Lower bounds from smaller clusters, for a biexciton with hole masses 2 and 1 and electron mass 1 in a plane

Four point charges move in a continuous plane, with H = Σ pᵢ²/2mᵢ + Σᵢ<ⱼ qᵢqⱼ/rᵢⱼ and ħ = 1. Particles 1 to 4 have charges +1, +1, −1, −1 and masses 2, 1, 1, 1. E is the bottom of the spectrum, at zero total momentum, with identical particles symmetric in space. Labels such as 13 name groups of particles. Bound E by splitting H.

Bounds are rounded outwards (lower ones down, upper ones up). Gaps, and percentages of them, come from the printed numbers.

If H is split into pieces, E is at least the sum of their ground energies. An attraction −g/r with kinetic energy νk²/2, where the momentum k is conjugate to the separation, has the ground energy −2g²/ν. An isolated pair has ν = 1/mᵢ + 1/mⱼ:
attracting pairs | g | ν | energy alone
13, 14 | 1 | 1.5 | −4/3
23, 24 | 1 | 2 | −1

Drop the repulsions (12, 34) and divide each particle's kinetic energy equally among its attractions. Rounded down, the pairs get ν₁₃ = ν₁₄ = 0.75; ν₂₃ = ν₂₄ = 1, so E ≥ −2[2 × 1/0.75 + 2 × 1/1] ≥ −9.3334. Better, particle 1 gives 0.5 to 13 and 0.5 to 14; 2 gives 0.5 to 23 and 0.5 to 24; 3 gives 0.62 to 13 and 0.38 to 23; 4 gives 0.62 to 14 and 0.38 to 24. Then ν₁₃ = ν₁₄ = 0.87; ν₂₃ = ν₂₄ = 0.88, and E ≥ −2[2 × 1/0.87 + 2 × 1/0.88] ≥ −9.1432.

At zero total momentum p₁ can be eliminated, and any combination Σcₙpₙ with cⱼ − cᵢ = 1 (and c₁ = 0) is conjugate to the separation of i and j. A semidefinite program picks
k₁₃ = 0.472p₂ + p₃ + 0.28p₄, ν₁₃ = 1.167
k₁₄ = 0.472p₂ + 0.28p₃ + p₄, ν₁₄ = 1.167
k₂₃ = −0.603p₂ + 0.397p₃ − 0.144p₄, ν₂₃ = 1.347
k₂₄ = −0.603p₂ − 0.144p₃ + 0.397p₄, ν₂₄ = 1.347
To three decimals, Σνk² is 1.5p₂² + 1.499p₃² + 1.499p₄² + 0.999p₂·p₃ + 0.999p₂·p₄ + 0.999p₃·p₄, and twice the kinetic energy is 1.5p₂² + 1.5p₃² + 1.5p₄² + p₂·p₃ + p₂·p₄ + p₃·p₄. Unrounded, the latter minus the former is positive semidefinite. So E ≥ −2[2 × 1/1.167 + 2 × 1/1.347] ≥ −6.3972.

A triple can also keep part of a repulsion. Each takes a positive part of the kinetic form, which fixes its three ν (rounded here, with their shares of the isolated values; the rest of each is spent in triples that lack that pair). Its energy is at least inf (hφ)/φ for its Hamiltonian h and any φ > 0 (Barta). Here log φ is a polynomial of 255 terms in compactified distances, and Bernstein expansions verify the infimum. With optimized shares:
134: potential −0.57/r₁₃ − 0.57/r₁₄ + 0.66/r₃₄, with ν₁₃ = 0.7626 (51%), ν₁₄ = 0.7626 (51%), ν₃₄ = 0.2858 (14%). Its pair 13 alone would have −0.8521, and the triple is above −0.92490.
234: potential −0.35/r₂₃ − 0.35/r₂₄ + 0.34/r₃₄, with ν₂₃ = 0.6461 (32%), ν₂₄ = 0.6461 (32%), ν₃₄ = 0.1064 (5.3%). Its pair 23 alone would have −0.3792, and the triple is above −0.47388.
123 (and likewise 124): potential −0.43/r₁₃ − 0.65/r₂₃ + 0.5/r₁₂, with ν₁₃ = 0.6812 (45%), ν₂₃ = 1.1855 (59%), ν₁₂ = 0.2108 (14%). Its pair 23 alone would have −0.7128, and the triple is above −0.80633.
So E ≥ −0.92490 − 0.47388 − 2 × 0.80633 ≥ −3.0115.

From above, 200 correlated Gaussians give E ≤ −2.5625, in ball arithmetic. Relative to that energy:
pieces | E ≥ | gap | seconds
pairs, equal shares | −9.3334 | 264% | –
pairs, tuned shares | −9.1432 | 257% | –
pairs, mixed momenta | −6.3972 | 150% | 0.04
triples | −3.0115 | 18% | 230
Thus −3.0115 ≤ E ≤ −2.5625, from the row for triples. Triples close 88% of the gap that pairs leave.

The rest is uncertified. The triples' own trial energies add up to −2.9675, so up to about 9.8% of their gap comes from bounding them, and the rest from the splitting. With the repulsions dropped, the best triples would give about −6.14. In the Gaussian state the repulsion is 1.00 (12) and 1.01 (34), or 52% of the pairs' gap of 3.8347. Each triple's mean in that state exceeds its bound. The last column is the loss, relative to |E|, of the best splitting without that triple and its copies.
triple | mean | excess, over all copies | loss without it
134 | −0.80195 | 0.12295 | 14%
234 | −0.37381 | 0.10007 | 5.9%
123 (×2) | −0.69341 | 0.22584 | 53%

The relaxations' optimal ⟨1/r⟩, beside the Gaussian state's:
pairs | coupling | pairs' optimum | triples' optimum | Gaussians
12 | +1 | dropped | 0.89 | 1.00
13, 14 | −1 | 3.43 | 2.1 | 1.99
23, 24 | −1 | 2.97 | 1.7 | 1.58
34 | +1 | dropped | 0.82 | 1.01